Bazley's bounds for two particles in a two-dimensional trap, with inverse-quartic repulsion

Two particles in ℝ² have H = ½(p₁² + p₂² + r₁² + r₂²) + V in oscillator units, with V = 200/r⁴ at distance r. E is the second level with relative angular momentum 3 (as for polarized fermions) and an unexcited centre of mass.

Bounds are rounded outwards (lower ones down, upper ones up). Gaps and other percentages come from the printed numbers.

Write the state as f(r) times the free r³ exp(−r²/4). On f, H = 5 + K + V, and means ⟨…⟩ have the weight r⁷ exp(−r²/2). Here Krᵏ = k rᵏ − k(k + 6) rᵏ⁻², so Kr² = −16 + 2r². ⟨Krᵏ⟩ = 0 gives ⟨r⁻⁴⟩ = 1/24, ⟨r⁻²⟩ = 1/6, ⟨r²⟩ = 8, ⟨r⁴⟩ = 80, ⟨r⁶⟩ = 960 and ⟨r⁸⟩ = 13440.

K has eigenfunctions f₀ = 1 and f₁ = 1 − (1/8)r², at 0 and 2, and ⟨f₁²⟩ = ⟨1 − (1/4)r² + (1/64)r⁴⟩ = 1 − 2 + 5/4 = 1/4. If P projects on the first n, Schwarz's inequality gives Bazley's V ≥ P(PV⁻¹P)⁻¹P. K plus this smaller operator is an n × n matrix with all other levels untouched, so its levels are lower bounds. V⁻¹ = r⁴/200 needs
⟨f₀|r⁴|f₀⟩ = ⟨r⁴⟩ = 80
⟨f₀|r⁴|f₁⟩ = ⟨r⁴ − (1/8)r⁶⟩ = 80 − 120 = −40
⟨f₁|r⁴|f₁⟩ = ⟨r⁴ − (1/4)r⁶ + (1/64)r⁸⟩ = 80 − 240 + 210 = 50.
Normalized, V⁻¹ ≈ [[0.4000, −0.4000], [−0.4000, 1.000]], which is inverted before rounding.
For n = 2, inverting and adding K gives [[4.1667, 1.6667], [1.6667, 3.6667]], with second eigenvalue 3.9167 + √(0.25² + 1.6667²) ≈ 5.602. Merging all its eigenvalues, 2.231 and 5.602, with the untouched 4, 6, … leaves E − 5 ≥ 4.000.

From above, ⟨1/r⁴ − (1/8)/r²⟩ = 1/24 − 1/48 = 1/48 and ⟨1/r⁴ − (1/4)/r² + 1/64⟩ = 1/24 − 1/24 + 1/64 = 1/64 give the Ritz matrix [[8.333, 8.333], [8.333, 14.500]], with second eigenvalue 11.4165 + √(3.0835² + 8.333²) ≈ 20.302. Here are the bounds on E − 5, with gaps relative to V's shift of this level, about 2.59.
n | lower | upper | gap
2 | 4.000 | 20.303 | 629%
3 | 4.367 | 5.342 | 38%
4 | 4.531 | 4.626 | 3.7%
8 | 4.5911 | 4.5922 | 0.042%
16 | 4.591369 | 4.591400 | 0.0012%
32 | 4.59139490 | 4.59139514 | 9.3×10⁻⁶%
The last step divides the gap by 0.0012/(9.3×10⁻⁶) ≈ 129, and 54% of the rest is the lower bound's, measured from the middle of the final enclosure. Inner projections and Rayleigh–Ritz on 24 powers of r, odd ones included (0.30 s), give 4.59139502851 ≤ E − 5 ≤ 4.59139502897. Altogether 9.59139502851 ≤ E ≤ 9.59139502897.